A moment bootstrap for the t–J–V model on the kagome lattice at n = 5/6

Spin-½ electrons move on an infinite two-dimensional lattice with sites A, B and C in each cell, and the operators c are projected so that no site is doubly occupied. Each cell's bonds, with the far end's cell offset in brackets, are A–B, A–C, B–C, B–A(1,0), C–A(0,1), B–C(1,−1). Each site has four bonds.

  H = Σ_bonds [−t T_ij + V n_i n_j + J(S_i·S_j − (1/4) n_i n_j)],

with T_ij = Σ_σ (c†_iσ c_jσ + h.c.), n_i = n_i↑ + n_i↓ and S_i the spin at i. Here t = −1, V = 0.5 and J = 0.2. There are n = 5/6 electrons per site, or 5/2 per cell, and e is the ground-state energy per site. Which families of operators raise the lower bound on e most?

Bounds on e are rounded outwards (lower ones down, upper ones up). Gaps and percentages come from the rounded bounds.

For any operators O_a, the matrix ⟨O_a† O_b⟩ is positive semidefinite. The expectation values (moments) of a ground state averaged over the symmetries of H obey this. So the least energy of all symmetric moments that do, and that have the given density, is a lower bound, which a sum of squares certifies. Sites are named by position, so B10 is site B of cell (1,0). The equation of motion
  [c↑(A11), H] = [c↑(B01) + c↑(C10) + c↑(B11) + c↑(C11)] + 0.45 [n(B01) + n(C10) + n(B11) + n(C11)] c↑(A11) + 0.1([S(B01) + S(C10) + S(B11) + S(C11)]·σ c(A11))↑ − 0.5 n(A11) [c↑(B01) + c↑(C10) + c↑(B11) + c↑(C11)] + (S(A11)·σ [c(B01) + c(C10) + c(B11) + c(C11)])↑
suggests which O to try, with σ the Pauli matrices.

Positive density matrices on single bonds, kept throughout, give e ≥ −0.2667. At that optimum the amplitudes g = ⟨c†_i↑ c_j↑⟩ around a site have Σg² = 4 × 0.083² ≈ 0.028, within Pauli's limit ⟨n↑⟩(1 − ⟨n↑⟩) = 0.417 × 0.583 ≈ 0.243. Operators are taken from windows: those of radius 0 to 5, counted in bonds, around the sites A00 B00 hold 2, 7, 17, 32, 52 and 75 sites. Taking as O every c_i and c†_i in the largest window gains nothing at this precision. That optimum has Σg² = 4 × 0.083² ≈ 0.028. The site is empty, spin up or spin down with probabilities 0.1667, 0.41665 and 0.41665, and Cauchy–Schwarz limits Σg² to 0.1667 × 0.41665 ≈ 0.069.

Upper bounds come from trial states. Uncorrelated sites, filled at random, have energy 0.625. A Fermi sea with one fixed spin direction on each site (a net spin of 0.42 per site) gives e ≤ 0.1458. Separate strips holding 8/9 of the bonds, in matrix-product states of bond dimension 120, give e ≤ 0.0904. A gap is the distance from a lower bound to 0.0904, relative to the energy 0.625 − 0.0904 = 0.5346 gained over the uncorrelated sites.

Each round now tries every remaining family and keeps the best. One-site operators fill the window of radius 2, and the others that of radius 1, which has 9 bonds. Here a pair i, j is a bond; a triple i, j, k is any three connected sites; l is two bonds from i; ñ_i = n_i − 2/3. Adjoints and all spin components are included. The 5-site ρ is the density matrix of the sites A01 B01 C01 C10 A11. A ground state also has ⟨[H, O]⟩ = 0, which is tried for number-conserving O of low degree whose equation needs no new moments. Trials above a size limit were skipped. Each entry is the rise of the rounded lower bound, in percent of the distance 0.3571 from −0.2667 to the upper bound, and 0 stands for anything under 0.05.
family | new moments at first | round 1 | round 2 | round 3 | round 4 | round 5
{n_i, S_i, c†_i c_j} | 98 | 49.1 | 1.5 | 2.6 | 0.4 | kept
c_i c_j | 22 | 0 | 2.3 | 0 | 0 | 0
ñ_i c_j | 141 | 0 | 3.4 | 1.3 | not tried | not tried
S_i c_j | 171 | 59.8 | kept | kept | kept | kept
S_i S_j | 29 | 19.7 | 0 | 0 | 0 | 2.8
c†_i c_j c_k | 977 | 0 | 4.1 | 3.4 | kept | kept
c_i c_j c_k | 150 | 0 | 0.1 | 0.1 | 0.1 | 0
S_i c_l | 255 | 0 | 0.5 | 0 | not tried | not tried
5-site ρ | 182 | 55.5 | 4.1 | kept | kept | kept
⟨[H, O]⟩ = 0 | 0 | no equations | no equations | no equations | no equations | no equations
Once S_i c_j is in, the gain from c†_i c_j c_k grows from 0% to 4.1%. Once S_i c_j is in, the gain from ñ_i c_j grows from 0% to 3.4%. Most of what 5-site ρ offered in round 1 is also supplied by S_i c_j. Most of what {n_i, S_i, c†_i c_j} offered in round 1 is also supplied by S_i c_j.

In the ladder each row adds to those above it. The last columns are some uncertified means at one optimum. Sums and limits use their unrounded values.
added | moments | largest matrix | seconds for this solve alone | lower bound | gap | T_ij | S_i·S_j | n_i n_j | Σg² | its Cauchy–Schwarz limit
bonds only | 4 | 2 | <0.1 | −0.2667 | 67% | −0.333 | −0.500 | 0.667 | 0.028 | 0.069
c_i | 59 | 75 | 0.1 | −0.2667 | 67% | −0.333 | −0.500 | 0.667 | 0.028 | 0.069
S_i c_j | 230 | 93 | 0.5 | −0.0532 | 27% | −0.304 | −0.114 | 0.667 | 0.023 | 0.069
5-site ρ | 385 | 93 | 0.6 | −0.0384 | 24% | −0.298 | −0.106 | 0.667 | 0.022 | 0.069
c†_i c_j c_k | 1466 | 159 | 8 | −0.0264 | 22% | −0.294 | −0.102 | 0.669 | 0.022 | 0.069
{n_i, S_i, c†_i c_j} | 1516 | 159 | 8 | −0.0251 | 22% | −0.296 | −0.090 | 0.670 | 0.022 | 0.069
S_i S_j | 1558 | 159 | 9 | −0.0152 | 20% | −0.289 | −0.102 | 0.670 | 0.021 | 0.069
all the others at once | 2179 | 193 | 16 | −0.0132 | 19% | −0.288 | −0.104 | 0.671 | 0.021 | 0.069
A spin with four neighbours has Σ_j S_i·S_j ≥ −1.5. In the row 'c_i', a site holds a spin with probability 0.833, which allows −1.250, yet the sum is −2.000. The later rows respect this to 0.01.

From the bound −0.0152 after round 5, leaving out 5-site ρ costs 0.0166; {n_i, S_i, c†_i c_j} costs 0.0112; S_i S_j costs 0.0099; c_i costs next to nothing; S_i c_j costs next to nothing; c†_i c_j c_k costs next to nothing.

The gap 0.1036 of the best bound splits among the terms of H by the difference of their uncertified means:
term | coefficient per site | mean in the bound | in the best trial state | part of the gap
T_ij | 2 | −0.28763 | −0.24395 | 0.0874
S_i·S_j | 0.4 | −0.10439 | −0.07216 | 0.0129
n_i n_j | 0.9 | 0.67100 | 0.67458 | 0.0032
These approximate parts add up to 0.1035.

Result: −0.0132 ≤ e ≤ 0.0904, a gap of 19%. The best mean-field energy found, 0.1458, is too high by 0.0554 to 0.1590.